# Onsager's bound, improved by the squares of the random-phase approximation: one C–H σ bond and one C–S σ bond of the molecule O=C1OSCS1

The molecule C₂H₂O₂S₂ (SMILES O=C1OSCS1, with its heavy atoms numbered from the left). Bond lengths in Å: C5–S6 1.82; C5–H8 1.09. We keep 4 electrons in 4 localized RHF/6-31G orbitals, and freeze the other 58. Filled in the mean field: 1 = σ(C5–S6), 2 = σ(C5–H8). Empty: 3 = σ*(C5–S6), 4 = σ*(C5–H8). The exchange integrals (pq|pq) listed below are rounded up, to keep the repulsion positive.

H = Σ h_pq E_pq + ½ Σ (pq|rs) (E_pq E_rs − δ_qr E_ps), where E_pq = a†_p↑ a_q↑ + a†_p↓ a_q↓. It is defined by these rounded integrals, in units of 5 millihartree, with h_pq = h_qp and (pq|rs) = (qp|rs) = (rs|pq). Any others are zero.
h11 = −423, h22 = −443, h33 = −277, h44 = −261, h12 = −29, h13 = −49, h14 = −9, h23 = −9, h24 = −31, h34 = −6
(11|11) = 117, (11|22) = 78, (11|33) = 102, (11|44) = 76, (22|22) = 139, (22|33) = 77, (22|44) = 127, (33|33) = 99, (33|44) = 76, (44|44) = 127
(12|12) = 4, (13|13) = 26, (14|14) = 4, (23|23) = 5, (24|24) = 32, (34|34) = 4
(11|12) = 4, (11|13) = 8, (11|14) = 1, (11|23) = 5, (11|24) = 16, (11|34) = 1, (22|12) = 4, (22|13) = 22, (22|14) = 5, (22|24) = 1, (22|34) = 2, (33|12) = 3, (33|13) = 8, (33|23) = 4, (33|24) = 18, (44|12) = 2, (44|13) = 22, (44|14) = 4, (44|24) = −4, (44|34) = 1
(12|13) = 2, (12|14) = 3, (12|23) = 3, (12|24) = 2, (12|34) = 3, (13|24) = 9, (13|34) = −1, (14|23) = 3, (14|24) = −1, (14|34) = 3, (23|24) = 1, (23|34) = 3, (24|34) = −2

Proved bounds are rounded outwards, the gaps between them come from the printed numbers, and a number after “at most” is rounded up. Means, estimates and other approximate numbers below are rounded one at a time, so a list of them can miss its exact total in the last digit, and one that shows as zero may just be small. The bounds and gains that are used to compare choices come from unrounded coefficients, so a proof with rounded ones can differ from them. Choices that are combined are tuned again together, so their gains do not simply add.

The aim is to bound the lowest energy E of 4 electrons from below, by writing H as nonnegative operators plus a one-electron operator. Write E12 for E_pq with p = 1 and q = 2, n1 = E11, T12 = E12 + E21 and |A|² = A†A.

## The repulsion as a sum of squares

Measure the densities from their mean-field values: δn1 = n1 − 2, δn2 = n2 − 2, δn3 = n3 and δn4 = n4. Let X_pq be δn_p for p = q and T_pq for p < q, and W = ½ Σ (pq|rs) X_pq X_rs, summed over p ≤ q and r ≤ s. Then H − W = Σ h_pq E_pq + J − S. Here J is the mean field's Hartree potential less its Hartree energy, and S = ½ Σ (pr|rq) E_pq is the self-interaction:
J = −824 + 390 n1 + 434 n2 + 358 n3 + 406 n4 + 16 T12 + 60 T13 + 12 T14 + 10 T23 + 34 T24 + 6 T34
S = 75.5 n1 + 90 n2 + 67 n3 + 83.5 n4 + 3.5 T12 + 11 T13 + 3 T14 + 2 T23 + 1.5 T24 + T34

Completing the square in each X in turn (a Cholesky factorization) writes W as a sum of squares of Hermitian operators, whose weights are all positive: δn1 59, δn2 44, δn3 4.6, δn4 5.1, T12 1.8, T13 10, T14 0.56, T23 0.90, T24 7.2, T34 0.52. Dropping W, as Onsager did, leaves
H ≥ −824 − 108.5 n1 − 99 n2 + 14 n3 + 61.5 n4 − 16.5 T12 − T23 + 1.5 T24 − T34
A one-electron operator is least when the lowest eigenvectors of its matrix are filled with two electrons each. Its eigenvalues, rounded down, are −120.93, −86.6, 13.98 and 61.53, so E ≥ −824 − 2·120.93 − 2·86.6 = −1239.06. Here and below, weights and slacks are shown rounded, but the weights' signs and the bounds on the eigenvalues were checked in exact arithmetic.

## A trial state

H is small enough to diagonalize numerically, so we use the ground state and its energy to choose a short trial state, allowing up to seven configurations and 26 determinants in all. For an upper bound, mix these configurations, where |2200⟩ means a†_1↑ a†_1↓ a†_2↑ a†_2↓ acting on the vacuum, and so on:
φ1 = |2200⟩
φ2 = |2002⟩
φ3 = |0220⟩
φ4 = |↑↑↓↓⟩ + |↑↓↑↓⟩ − 2|↑↓↓↑⟩ − 2|↓↑↑↓⟩ + |↓↑↓↑⟩ + |↓↓↑↑⟩
φ5 = |0022⟩
φ6 = |2020⟩
The determinant |2200⟩ has the energy −2·423 − 2·443 + 117 + 139 + 4·78 − 2·4 = −1172. By the Slater–Condon rules, the lower triangle of ⟨φi|H + 1172|φj⟩ is
φ1: 0
φ2: 32, 344
φ3: 26, 0, 268
φ4: −54, −36, −36, 3936
φ5: 0, 26, 32, −54, 618
φ6: 5, 4, 4, 18, 4, 344
Take ψ = 100 φ1 − 9 φ2 − 9 φ3 + φ4 + φ5 − φ6. Then ⟨ψ|H + 1172|ψ⟩ = −61486 and ⟨ψ|ψ⟩ = 10176, so E ≤ −1172 − 61486/10176 ≤ −1178.04.

## Where the slack is

Dropping W treats every X as if it could stay at zero. But in |2200⟩ a transition density T_ia, from an orbital i to an emptier orbital a, has ⟨T_ia²⟩ = n_i − n_a, so the loss should be near ½ Σ (n_i − n_a)(ia|ia) = 26 + 4 + 5 + 32 = 67. The bounds are in fact about 61.02 apart, of which ⟨W⟩ in ψ is 56.04, and 4.98 is the one-electron operator's mean in ψ above its minimum.

## Squares that nearly vanish on the ground state

The de-excitation E_ia gives zero on the mean-field state, so a square built around it wastes little. With a little T_ia added, w E_ia + c T_ia = (w + c) E_ia + c E_ai has the form of an annihilation operator of the random-phase approximation. For any C = Σ c_pq X_pq and w > 0,
|w E_ia + C|²/w = w E_ai E_ia + ½ (T_ia C + C T_ia) + C²/w + ½ [E_ai − E_ia, C].
The two middle terms come out of W. The commutator is a one-electron operator, by [E_pq, E_rs] = δ_qr E_ps − δ_ps E_rq. The first term has to be paid for by the gap between the two orbitals' levels, which are the coefficients of n_i and n_a in the bound on H above. The operator E_ai E_ia is at most 2, and vanishes if a is empty or i is full, so for any split w = u + v with u, v ≥ 0,
2u (2 − n_i) + 2v n_a − w E_ai E_ia ≥ 0.
Subtracting this from H raises level i by 2u and lowers level a by 2v. For an estimate take C = c T_ia alone. It uses up the term ½ K T_ia² of W, where K = (ia|ia), when c + c²/w = K/2, and its commutator c (n_a − n_i) then gains c for each electron that i has more than a. The levels meet when 2w + 2c reaches their gap Δ, which gives c = KΔ/(2K + 2Δ).

| excitation i → a | K | Δ | c | w | estimated gain |
| --- | --- | --- | --- | --- | --- |
| 1 → 3 | 26 | 122.5 | 10.72 | 50.5 | 21.4 |
| 1 → 4 | 4 | 170 | 1.954 | 83.0 | 3.9 |
| 2 → 3 | 5 | 113 | 2.4 | 54.1 | 4.8 |
| 2 → 4 | 32 | 160.5 | 13.34 | 66.9 | 26.7 |

Excitations that share an orbital have to share its distance from the Fermi level, so begin with the best set that share none, leaving out any that gains under a tenth as much as the largest. That is 1 → 3 and 2 → 4, for an estimated gain of 48.1. Once T_ia² is used up, W can stay positive only if its other terms with T_ia go too. So each further X_pq enters C with about (ia|pq)/(1 + 2c/w), less whatever any other squares already take of that coupling. Since all the levels have to fit around one Fermi level, we take w and its split into u and v from a numerical optimization of every coefficient, and then tune them to suit this rule for C.

For 1 → 3 take u = 27 and v = 14:
108 − 54 n1 + 28 n3 − 41 E31E13 ≥ 0
|41 E13 + C13|²/41 ≥ 0, with C13 = 10.22 T13 + 4.4 δn1 + 14.7 δn2 + 4.3 δn3 + 15 δn4 + 1.2 T12 + 0.1 T14 − 0.1 T23 + 2.6 T24 − 0.6 T34
½ [E31 − E13, C13] = −10.22 n1 + 10.22 n3 + 0.05 T12 + 0.05 T13 + 0.3 T14 + 0.6 T23 + 0.05 T34

For 2 → 4 take u = 16 and v = 39:
64 − 32 n2 + 78 n4 − 55 E42E24 ≥ 0
|55 E24 + C24|²/55 ≥ 0, with C24 = 12.83 T24 + 10.5 δn1 − 0.6 δn2 + 11.9 δn3 − 4 δn4 + 1.3 T12 + 3.48 T13 − 0.7 T14 + 0.7 T23 − 1.3 T34
½ [E42 − E24, C24] = −12.83 n2 + 12.83 n4 + 0.35 T12 + 0.65 T14 + 0.65 T23 + 1.7 T24 + 0.35 T34

Subtract all these nonnegative operators from H. An exact Cholesky factorization confirms that what remains of W is still a sum of squares. Its terms in the T_ia² are roughly
0.012 T13² + 2.0 T14² + 2.5 T23² + 0.012 T24²
Dropping it leaves
H ≥ −996 − 44.28 n1 − 54.17 n2 − 24.22 n3 − 29.33 n4 − 16.9 T12 − 0.05 T13 − 0.95 T14 − 2.25 T23 − 0.2 T24 − 1.4 T34
Its eigenvalues, rounded down, are −66.93, −31.91, −29.62 and −23.56, so E ≥ −996 − 2·66.93 − 2·31.91 = −1193.68.

The lower bound is at most 15.64 below the upper bound. Evaluating each nonnegative part in ψ shows where that slack lies.

| part | slack |
| --- | --- |
| the bound on E31E13 | 0.69 |
| the square for 1 → 3 | 1.53 |
| the bound on E42E24 | 0.93 |
| the square for 2 → 4 | 1.69 |
| what remains of W | 9.24 |
| the one-electron part | 1.56 |

## What to add next

- A square for another excitation takes its exchange integral out of W, but competes for the same gaps.
- The bound on E_ai E_ia is loose when both electrons have moved from i to a. Squares of pair operators can put that slack to use. A plain square leaves a loss of K − 2c = K²/(K + Δ), which is roughly twice the pair's true correlation energy, so they should win back about half of that.
- Any sum q of the δn is an integer, so q(q + 1) ≥ 0 and q(q − 1) ≥ 0. Subtracting a multiple of the first spends some of W to lower those orbitals' levels, and of the second to raise them, which can leave more room for u and v.
- A leftover term in T_ia lets the one-electron part mix i and a without paying any repulsion. Centring the squares on another density adds that density's potential, which can cancel the term.

With every coefficient optimized numerically, the inequalities used so far would give about −1193.51. The table has a selection of candidates. The last column is how much each candidate would add to that, optimized in the same way (computed, not proved).

| candidate | evidence | gain |
| --- | --- | --- |
| a square for 1 → 4 | what remains of W's T14² term is 3.9 in ψ, and level 4 is now 15.0 above level 1 | 2.34 |
| a square for 2 → 3 | what remains of W's T23² term is 4.8 in ψ, and level 3 is now 30.0 above level 2 | 3.62 |
| pair squares for 1 → 3 | ½ K²/(K + Δ) ≈ 2.28 | 1.90 |
| pair squares for 2 → 4 | ½ K²/(K + Δ) ≈ 2.66 | 2.28 |
| a downward shift of levels 1 and 3 | now at −44.3 and −24.2 | 0.00 |
| an upward shift of levels 2 and 4 | now at −54.2 and −29.3 | 0.00 |
| new centres | T23 has the coefficient −2.3, and level 3 is now 30.0 above level 2 | 0.81 |

Go through the best candidates in order of gain, keeping each that still adds enough to those already kept, up to three now and two more in a second and last round. What counts as enough is set afresh in each round, from its best gain and the distance to the upper bound. Take a square for 2 → 3, a square for 1 → 4 and pair squares for 2 → 4, for a bound of about −1184.77.

After that the others would add: pair squares for 1 → 3, 1.96; a downward shift of levels 1 and 3, 0.00; an upward shift of levels 2 and 4, 0.00; new centres, 0.10.

Take pair squares for 1 → 3 as well, for a bound of about −1182.81.

## The improved proof

Start again from Onsager's form of H, with new weights and with operators D in place of the C. The weights are found as before, and the D follow the same rule as the C. With that rule and the rounding, the proof can fall short of the optimized bound.

With the pair operator P_p = a_p↓ a_p↑, the bound on E_ai E_ia still holds after subtracting 2u |P_i†|² + 2v |P_a|². Put in their place 2u |P_i† + t P_a†|² + 2v |P_a + t P_i|², which nearly vanish if −t is near the amplitude for moving the pair from i to a. Since 2 (P_a†P_i + P_i†P_a) = T_ia² − 2 E_ai E_ia + n_a − n_i, 2|P_i|² ≤ n_i and 2|P_a†|² ≤ 2 − n_a, that gives
2u (2 − n_i) + 2v n_a + ½ s (T_ia² + n_a − n_i) + u t² (2 − n_a) + v t² n_i − w E_ai E_ia ≥ 0,
where s = 2 (u + v) t and w = u + v + s. We round u t² and v t² up.

For 1 → 3 take u = 24, v = 11 and s = 9.3, so that t ≈ 0.13:
96.86 − 52.45 n1 + 26.22 n3 + 4.65 T13² − 44.3 E31E13 ≥ 0
|44.3 E13 + D13|²/44.3 ≥ 0, with D13 = 6.98 T13 + 4.9 δn1 + 16.8 δn2 + 4.7 δn3 + 17.2 δn4 + 1.4 T12 + 0.07 T14 − 0.05 T23 + 3.14 T24 − 0.6 T34
½ [E31 − E13, D13] = −6.98 n1 + 6.98 n3 + 0.025 T12 + 0.1 T13 + 0.3 T14 + 0.7 T23 + 0.035 T34

For 2 → 4 take u = 9, v = 31 and s = 11, so that t ≈ 0.14:
36.36 − 22.91 n2 + 67.32 n4 + 5.5 T24² − 51 E42E24 ≥ 0
|51 E24 + D24|²/51 ≥ 0, with D24 = 8.75 T24 + 11.3 δn1 − δn2 + 12.8 δn3 − 4.7 δn4 + 1.3 T12 + 3.62 T13 − 0.69 T14 + 0.62 T23 − 1.4 T34
½ [E42 − E24, D24] = −8.75 n2 + 8.75 n4 + 0.345 T12 + 0.65 T14 + 0.7 T23 + 1.85 T24 + 0.31 T34

For 2 → 3 take u = 9.1 and v = 2.2:
36.4 − 18.2 n2 + 4.4 n3 − 11.3 E32E23 ≥ 0
|11.3 E23 + D23|²/11.3 ≥ 0, with D23 = 2.02 T23 + 3.4 δn1 − 0.6 δn2 + 2.8 δn3 − 0.4 δn4 + 1.9 T12 − 0.01 T13 + 1.43 T14 + 0.14 T24 + 1.9 T34
½ [E32 − E23, D23] = −2.02 n2 + 2.02 n3 + 0.005 T12 + 0.95 T13 − 1.7 T23 − 0.95 T24 + 0.07 T34

For 1 → 4 take u = 1.3 and v = 4.3:
5.2 − 2.6 n1 + 8.6 n4 − 5.6 E41E14 ≥ 0
|5.6 E14 + D14|²/5.6 ≥ 0, with D14 = 1.43 T14 + 0.3 δn1 + 3.3 δn2 − 0.2 δn3 + 2.6 δn4 + 1.7 T12 + 0.01 T13 + 0.71 T23 − 0.08 T24 + 1.6 T34
½ [E41 − E14, D14] = −1.43 n1 + 1.43 n4 + 0.04 T12 − 0.8 T13 − 1.15 T14 + 0.85 T24 + 0.005 T34

Subtract all these nonnegative operators from H. An exact Cholesky factorization confirms that what remains of W is still a sum of squares. Its terms in the T_ia² are roughly
0.013 T13² + 0.014 T14² + 0.021 T23² + 0.023 T24²
Dropping it leaves
H ≥ −998.82 − 45.04 n1 − 47.12 n2 − 25.62 n3 − 24.6 n4 − 16.915 T12 − 0.25 T13 + 0.2 T14 − 0.7 T23 − 0.25 T24 − 1.42 T34
Its eigenvalues, rounded down, are −63.04, −29.21, −26.54 and −23.6, so E ≥ −998.82 − 2·63.04 − 2·29.21 = −1183.32.

The lower bound is at most 5.28 below the upper bound. Evaluating each nonnegative part in ψ shows where that slack lies.

| part | slack |
| --- | --- |
| the bound on E31E13 | 0.18 |
| the square for 1 → 3 | 0.32 |
| the bound on E42E24 | 0.23 |
| the square for 2 → 4 | 0.56 |
| the bound on E32E23 | 0.39 |
| the square for 2 → 3 | 0.99 |
| the bound on E41E14 | 0.19 |
| the square for 1 → 4 | 0.92 |
| what remains of W | 0.58 |
| the one-electron part | 0.91 |
| rounding of the total and of the rows above | 0.01 |

## Result

So −1183.32 ≤ E ≤ −1178.04 is proved for this Hamiltonian. The window is 5.28 wide (about 26 millihartree), against the 6.04 by which the upper bound lies below the mean-field determinant. Diagonalizing in floating point gives E ≈ −1178.18, which isn't part of the proof.

# The same method for 6 electrons in 6 orbitals of the anion [CH-]=C1N=N1 with its C2–N4 bond stretched to 2.10 Å

The anion C₂HN₂⁻ (SMILES [CH-]=C1N=N1, with its heavy atoms numbered from the left), with its C2–N4 bond stretched from 1.35 to 2.10 Å. It lies in the xy plane. Bond lengths in Å: C1–C2 1.22; N3–N4 1.27. We keep 6 electrons in 6 delocalized RHF/6-31G* orbitals, named by their main parts, and freeze the other 22. Filled in the mean field: 1 = πz(N3–N4) + πz(C1–C2), 2 = πz(N3–N4) − πz(C1–C2), 3 = p(N4). Empty: 4 = πz*(N3–N4) − πz*(C1–C2), 5 = π*(C1–C2), 6 = πz*(N3–N4) + πz*(C1–C2).

H = Σ h_pq E_pq + ½ Σ (pq|rs) (E_pq E_rs − δ_qr E_ps), where E_pq = a†_p↑ a_q↑ + a†_p↓ a_q↓. It is defined by these rounded integrals, in millihartree, with h_pq = h_qp and (pq|rs) = (qp|rs) = (rs|pq). Any others are zero.
h11 = −1966, h22 = −1645, h33 = −1994, h44 = −1727, h55 = −1328, h66 = −1387, h12 = −218, h14 = 5, h16 = 57, h24 = 211, h26 = −104, h35 = 32, h46 = −247
(11|11) = 419, (11|22) = 350, (11|33) = 328, (11|44) = 363, (11|55) = 355, (11|66) = 405, (22|22) = 368, (22|33) = 280, (22|44) = 334, (22|55) = 372, (22|66) = 375, (33|33) = 658, (33|44) = 465, (33|55) = 228, (33|66) = 305, (44|44) = 450, (44|55) = 309, (44|66) = 365, (55|55) = 514, (55|66) = 410, (66|66) = 432
(12|12) = 112, (13|13) = 6, (14|14) = 71, (15|15) = 7, (16|16) = 74, (23|23) = 6, (24|24) = 76, (25|25) = 8, (26|26) = 82, (34|34) = 20, (35|35) = 6, (36|36) = 5, (45|45) = 7, (46|46) = 124, (56|56) = 14
(11|12) = 43, (11|14) = 56, (11|16) = 12, (11|24) = −6, (11|26) = 70, (11|46) = 19, (22|12) = −29, (22|14) = 10, (22|16) = 8, (22|24) = 26, (22|26) = 1, (22|35) = 4, (22|46) = −34, (33|12) = 105, (33|14) = −66, (33|16) = −27, (33|24) = −116, (33|26) = −3, (33|35) = −40, (33|46) = 141, (44|12) = 54, (44|14) = −34, (44|16) = −17, (44|24) = −65, (44|35) = −18, (44|46) = 75, (55|12) = −78, (55|14) = 40, (55|16) = −29, (55|24) = 36, (55|26) = 17, (55|35) = 18, (55|46) = −97, (66|12) = −8, (66|14) = 47, (66|16) = −4, (66|24) = 9, (66|26) = 49, (66|35) = 5, (66|46) = −26
(12|14) = 3, (12|16) = 37, (12|24) = −42, (12|26) = 36, (12|35) = −13, (12|46) = 106, (13|23) = 5, (13|25) = −1, (13|34) = −9, (13|36) = −5, (13|45) = 1, (14|16) = 10, (14|24) = 24, (14|26) = 63, (14|35) = 10, (14|46) = −25, (15|25) = −5, (15|34) = 1, (15|45) = 2, (15|56) = −4, (16|24) = 44, (16|26) = −2, (16|35) = 2, (16|46) = 24, (23|34) = −10, (23|36) = −5, (23|45) = 1, (24|26) = −14, (24|35) = 14, (24|46) = −60, (25|34) = 1, (25|36) = 1, (25|45) = 1, (25|56) = 1, (26|35) = 3, (26|46) = 16, (34|36) = 9, (34|45) = −2, (34|56) = −1, (35|46) = −19, (36|45) = −2, (36|56) = 1, (45|56) = −8

The aim is to bound the lowest energy E of 6 electrons from below, by writing H as nonnegative operators plus a one-electron operator.

## The repulsion as a sum of squares

Measure the densities from their mean-field values: δn1 = n1 − 2, δn2 = n2 − 2, δn3 = n3 − 2, δn4 = n4, δn5 = n5 and δn6 = n6. Then H − W = Σ h_pq E_pq + J − S.
J = −6722 + 2194 n1 + 1996 n2 + 2532 n3 + 2324 n4 + 1910 n5 + 2170 n6 + 238 T12 − 14 T16 − 192 T24 + 136 T26 − 72 T35 + 252 T46
S = 344.5 n1 + 326 n2 + 350.5 n3 + 374 n4 + 278 n5 + 365.5 n6 + 18 T12 − 1.5 T14 + 5 T16 − 14.5 T24 + 11.5 T26 − 11.5 T35 + 23 T46

With exact Coulomb integrals W would be a sum of squares, but with these rounded ones, completing squares in the order δn1, δn2, δn3, δn4, δn5, δn6, T12, T13, T14, T15, T16, T23, T24 gives the last of them the weight −0.38. A numerical search for a cheap repair leads us to add 0.5 T12² + 0.5 T23² + 0.5 T24² to W, and take it off again with T12² ≤ 8 − 2 n1 − 2 n2, T23² ≤ 8 − 2 n2 − 2 n3 and T24² ≤ 4. These hold because T_pq² is at most 0, 1, 4, 1 and 0 when orbitals p and q hold 0, 1, 2, 3 and 4 electrons.

Completing the square in each X in turn (a Cholesky factorization) writes W as a sum of squares of Hermitian operators, whose weights are all positive: δn1 210, δn2 38, δn3 200, δn4 22, δn5 65, δn6 7.5, T12 10, T13 3.0, T14 1.8, T15 3.5, T16 6.4, T23 1.4, T24 0.77, T25 2.0, T26 0.81, T34 2.0, T35 0.35, T36 0.22, T45 0.55, T46 0.41, T56 1.0. Dropping W, as Onsager did, leaves
H ≥ −6732 − 115.5 n1 + 27 n2 + 188.5 n3 + 223 n4 + 304 n5 + 417.5 n6 + 2 T12 + 6.5 T14 + 38 T16 + 33.5 T24 + 20.5 T26 − 28.5 T35 − 18 T46
Its eigenvalues, rounded down, are −118.4, 20, 181.8, 227.7, 310.6 and 422.5, so E ≥ −6732 − 2·118.4 + 2·20 + 2·181.8 = −6565.2.

## A trial state

H is small enough to diagonalize numerically, so we use the ground state and its energy to choose a short trial state, allowing up to seven configurations and 26 determinants in all. For an upper bound, mix these configurations, where |↑↓2↑0↓⟩ means a†_1↑ a†_2↓ a†_3↑ a†_3↓ a†_4↑ a†_6↓ acting on the vacuum, and so on:
φ1 = |222000⟩
φ2 = |↑↑2↓0↓⟩ + |↑↓2↑0↓⟩ − 2|↑↓2↓0↑⟩ − 2|↓↑2↑0↓⟩ + |↓↑2↓0↑⟩ + |↓↓2↑0↑⟩
φ3 = |202200⟩
φ4 = |022002⟩
φ5 = |202002⟩
φ6 = |022200⟩
φ7 = |↑↓2200⟩ − |↓↑2200⟩
The determinant |222000⟩ has the energy −2·1966 − 2·1645 − 2·1994 + 419 + 368 + 658 + 4·350 + 4·328 + 4·280 − 2·112 − 2·6 − 2·6 = −6181. By the Slater–Condon rules, the lower triangle of ⟨φi|H + 6181|φj⟩ is
φ1: 0
φ2: −378, 12978
φ3: 76, 636, 764
φ4: 74, 636, 0, 1241
φ5: 82, 258, 124, 112, 978
φ6: 71, 258, 112, 124, 0, 1037
φ7: −48, 456, 228, 0, 0, 84, 1938
Take ψ = 100 φ1 + 4 φ2 − 11 φ3 − 7 φ4 − 7 φ5 − 6 φ6 + 3 φ7. Then ⟨ψ|H + 6181|ψ⟩ = −408675 and ⟨ψ|ψ⟩ = 10465, so E ≤ −6181 − 408675/10465 ≤ −6220.0.

## Where the slack is

Dropping W treats every X as if it could stay at zero. But in |222000⟩ a transition density T_ia, from an orbital i to an emptier orbital a, has ⟨T_ia²⟩ = n_i − n_a, so the loss should be near ½ Σ (n_i − n_a)(ia|ia) = 71 + 7 + 74 + 76 + 8 + 82 + 20 + 6 + 5 = 349. The bounds are in fact about 345.2 apart, of which ⟨W⟩ in ψ is 281.2, and 62.7 is the one-electron operator's mean in ψ above its minimum. Making W positive costs 1.3.

## Squares that nearly vanish on the ground state

| excitation i → a | K | Δ | c | w | estimated gain |
| --- | --- | --- | --- | --- | --- |
| 1 → 4 | 71 | 338.5 | 29.3 | 140 | 59 |
| 1 → 5 | 7 | 419.5 | 3.4 | 206 | 7 |
| 1 → 6 | 74 | 533 | 32.5 | 234 | 65 |
| 2 → 4 | 76 | 196 | 27.4 | 71 | 55 |
| 2 → 5 | 8 | 277 | 4 | 135 | 8 |
| 2 → 6 | 82 | 390.5 | 34 | 161 | 68 |
| 3 → 4 | 20 | 34.5 | 6.3 | 11 | 13 |
| 3 → 5 | 6 | 115.5 | 3 | 55 | 6 |
| 3 → 6 | 5 | 229 | 2.4 | 112 | 5 |

Excitations that share an orbital have to share its distance from the Fermi level, so begin with the best set that share none, leaving out any that gains under a tenth as much as the largest. That is 1 → 4 and 2 → 6, for an estimated gain of 127. Once T_ia² is used up, W can stay positive only if its other terms with T_ia go too. So each further X_pq enters C with about (ia|pq)/(1 + 2c/w), less whatever any other squares already take of that coupling.

For 1 → 4 take u = 89 and v = 0:
356 − 178 n1 − 89 E41E14 ≥ 0
|89 E14 + C14|²/89 ≥ 0, with C14 = 24.6 T14 + 25.8 δn1 + 6.9 δn2 − 46 δn3 − 24 δn4 + 24.9 δn5 + 23.6 δn6 − 4.9 T12 + 7.5 T16 + 19.7 T24 + 22.3 T26 + 6.5 T35 − 20.8 T46
½ [E41 − E14, C14] = −24.6 n1 + 24.6 n4 − 9.85 T12 + 24.9 T14 + 10.4 T16 − 2.45 T24 + 3.75 T46

For 2 → 6 take u = 0 and v = 63:
126 n6 − 63 E62E26 ≥ 0
|63 E26 + C26|²/63 ≥ 0, with C26 = 25.2 T26 + 31.7 δn1 − 1.3 δn2 + 11.1 δn3 + 6.7 δn4 + 2.5 δn5 + 20.6 δn6 + 21.3 T12 + 15.8 T14 − 3.2 T16 − 13.2 T24 − 0.1 T35 + 14.6 T46
½ [E62 − E26, C26] = −25.2 n2 + 25.2 n6 + 1.6 T12 + 10.65 T16 − 7.3 T24 − 10.95 T26 − 6.6 T46

Subtract all these nonnegative operators from H. An exact Cholesky factorization confirms that what remains of W is still a sum of squares. Its terms in the T_ia² are roughly
0.14 T14² + 3.5 T15² + 36 T16² + 31 T24² + 4.0 T25² + 0.13 T26² + 10 T34² + 2.5 T35² + 2.5 T36²
Dropping it leaves
H ≥ −7088 + 87.1 n1 + 52.2 n2 + 188.5 n3 + 198.4 n4 + 304 n5 + 266.3 n6 + 10.25 T12 − 18.4 T14 + 16.95 T16 + 43.25 T24 + 31.45 T26 − 28.5 T35 − 15.15 T46
Its eigenvalues, rounded down, are 32.4, 86.3, 181.8, 210.9, 274.2 and 310.6, so E ≥ −7088 + 2·32.4 + 2·86.3 + 2·181.8 = −6487.

The lower bound is at most 267.0 below the upper bound.

| part | slack |
| --- | --- |
| the bound on E41E14 | 3.2 |
| the square for 1 → 4 | 14.6 |
| the bound on E62E26 | 2.3 |
| the square for 2 → 6 | 16.0 |
| making W positive | 1.3 |
| what remains of W | 161.0 |
| the one-electron part | 68.4 |
| rounding of the total and of the rows above | 0.2 |

## What to add next

With every coefficient optimized numerically, the inequalities used so far would give about −6482.4. The table has a selection of candidates. Of the other excitations, we try only the five with the largest estimated gains. The last column is how much each candidate would add to that, optimized in the same way (computed, not proved).

| candidate | evidence | gain |
| --- | --- | --- |
| a square for 1 → 5 | what remains of W's T15² term is 7 in ψ, and level 5 is now 217 above level 1 | 5.4 |
| a square for 1 → 6 | what remains of W's T16² term is 61 in ψ, and level 6 is now 179 above level 1 | 52.6 |
| a square for 2 → 4 | what remains of W's T24² term is 48 in ψ, and level 4 is now 146 above level 2 | 57.2 |
| a square for 2 → 5 | what remains of W's T25² term is 8 in ψ, and level 5 is now 252 above level 2 | 3.5 |
| a square for 3 → 4 | what remains of W's T34² term is 19 in ψ, and level 4 is now 10 above level 3 | 6.9 |
| pair squares for 1 → 4 | ½ K²/(K + Δ) ≈ 6.2 | 3.2 |
| pair squares for 2 → 6 | ½ K²/(K + Δ) ≈ 7.1 | 4.6 |
| a downward shift of level 3 | now at 189 | 2.7 |
| an upward shift of level 4 | now at 198 | 0.4 |
| new centres | T24 has the coefficient 43, and level 4 is now 146 above level 2 | 28.7 |

Take a square for 2 → 4, a square for 1 → 6 and new centres, for a bound of about −6353.6.

After that the others would add: a square for 1 → 5, 4.0; a square for 2 → 5, 4.4; a square for 3 → 4, 5.2; pair squares for 1 → 4, 3.9; pair squares for 2 → 6, 5.0; a downward shift of level 3, 2.3; an upward shift of level 4, 0.8. None of these is much more than a tenth of the distance to the upper bound, so stop there.

## The improved proof

Start again from Onsager's form of H, with new weights and with operators D in place of the C.

For 1 → 4 take u = 66 and v = 0:
264 − 132 n1 − 66 E41E14 ≥ 0
|66 E14 + D14|²/66 ≥ 0, with D14 = 21.6 T14 + 23 δn1 + 4 δn2 − 32 δn3 − 16 δn4 + 20 δn5 + 20 δn6 − 2 T12 + 2.2 T16 + 8.4 T24 + 17.6 T26 + 5 T35 − 14 T46
½ [E41 − E14, D14] = −21.6 n1 + 21.6 n4 − 4.2 T12 + 19.5 T14 + 7 T16 − T24 + 1.1 T46

For 2 → 6 take u = 0 and v = 77:
154 n6 − 77 E62E26 ≥ 0
|77 E26 + D26|²/77 ≥ 0, with D26 = 26.6 T26 + 34 δn1 + δn2 + 3 δn3 + 2 δn4 + 6 δn5 + 23 δn6 + 20 T12 + 20.5 T14 − 0.5 T16 − 6.2 T24 + T35 + 11 T46
½ [E62 − E26, D26] = −26.6 n2 + 26.6 n6 + 0.25 T12 + 10 T16 − 5.5 T24 − 11 T26 − 3.1 T46

For 2 → 4 take u = 51 and v = 0:
204 − 102 n2 − 51 E42E24 ≥ 0
|51 E24 + D24|²/51 ≥ 0, with D24 = 23.3 T24 − 5 δn1 + 13 δn2 − 56 δn3 − 31 δn4 + 21 δn5 + 5 δn6 − 26 T12 + 6.5 T14 + 10.4 T16 − 4.1 T26 + 7 T35 − 33 T46
½ [E42 − E24, D24] = −23.3 n2 + 23.3 n4 − 3.25 T12 − 13 T14 + 22 T24 + 16.5 T26 − 2.05 T46

For 1 → 6 take u = 58 and v = 7:
232 − 116 n1 + 14 n6 − 65 E61E16 ≥ 0
|65 E16 + D16|²/65 ≥ 0, with D16 = 24.9 T16 + 7 δn1 + δn2 − δn3 − 2 δn4 − 22 δn5 − 4 δn6 + 27 T12 + 2.2 T14 + 13.2 T24 − 0.4 T26 − T35 + 22 T46
½ [E61 − E16, D16] = −24.9 n1 + 24.9 n6 + 0.2 T12 − 11 T14 + 5.5 T16 + 13.5 T26 + 1.1 T46

To recentre, replace each X by X − x in the D and in what remains of W, and each E_ia in its square by E_ia − x_ia/2. These squares stay nonnegative, and the commutators don't change. The x are tuned numerically along with the weights, and x_ia tends to have the opposite sign to the leftover coefficient of T_ia:
−0.08 for δn1, −0.12 for δn2, −0.12 for δn3, 0.16 for δn4, 0.06 for δn5, 0.08 for δn6, −0.16 for T12, −0.1 for T14, −0.06 for T16, −0.16 for T24, 0.02 for T26, 0.7 for T35, 0.26 for T46
The old squares minus the new ones is linear in the X, and joins the one-electron part. It is Σ (pq|rs) x_pq (X_rs − ½ x_rs) + ½ Σ w x_ia (T_ia − ½ x_ia), plus 2ε x_pq (T_pq − ½ x_pq) for each term ε T_pq² that was added to W. That comes to
42.263 − 9 n1 − 7.02 n2 − 7.74 n3 + 7.9 n4 + 4.86 n5 − 3.34 n6 − 3.94 T12 − 10.6 T14 − 16.21 T16 − 17.04 T24 − 1.45 T26 + 0.96 T35 + 2.7 T46

Subtract all these nonnegative operators from H. An exact Cholesky factorization confirms that what remains of W is still a sum of squares. Its terms in the T_ia² are roughly
0.47 T14² + 3.5 T15² + 0.36 T16² + 0.31 T24² + 4.0 T25² + 0.19 T26² + 10 T34² + 1.6 T35² + 2.5 T36²
Dropping it leaves
H ≥ −7389.737 + 170 n1 + 171.88 n2 + 180.76 n3 + 186 n4 + 308.86 n5 + 194.66 n6 + 5.06 T12 + 0.4 T14 − 0.71 T16 + 0.96 T24 + 0.05 T26 − 27.54 T35 − 12.35 T46
Its eigenvalues, rounded down, are 165.7, 175, 175.8, 177.4, 203.4 and 314.5, so E ≥ −7389.737 + 2·165.7 + 2·175 + 2·175.8 = −6356.737.

The lower bound is at most 136.8 below the upper bound.

| part | slack |
| --- | --- |
| the bound on E41E14 | 2.4 |
| the square for 1 → 4 | 10.5 |
| the bound on E62E26 | 2.9 |
| the square for 2 → 6 | 11.0 |
| the bound on E42E24 | 4.1 |
| the square for 2 → 4 | 18.4 |
| the bound on E61E16 | 4.1 |
| the square for 1 → 6 | 15.7 |
| making W positive | 1.3 |
| what remains of W | 52.6 |
| the one-electron part | 13.7 |
| rounding of the total and of the rows above | 0.1 |

## Result

So, rounding outwards, −6356.8 ≤ E ≤ −6220.0 is proved for this Hamiltonian. The window is 136.8 millihartree wide, against the 39 by which the upper bound lies below the mean-field determinant. Diagonalizing in floating point gives E ≈ −6229.0, which isn't part of the proof.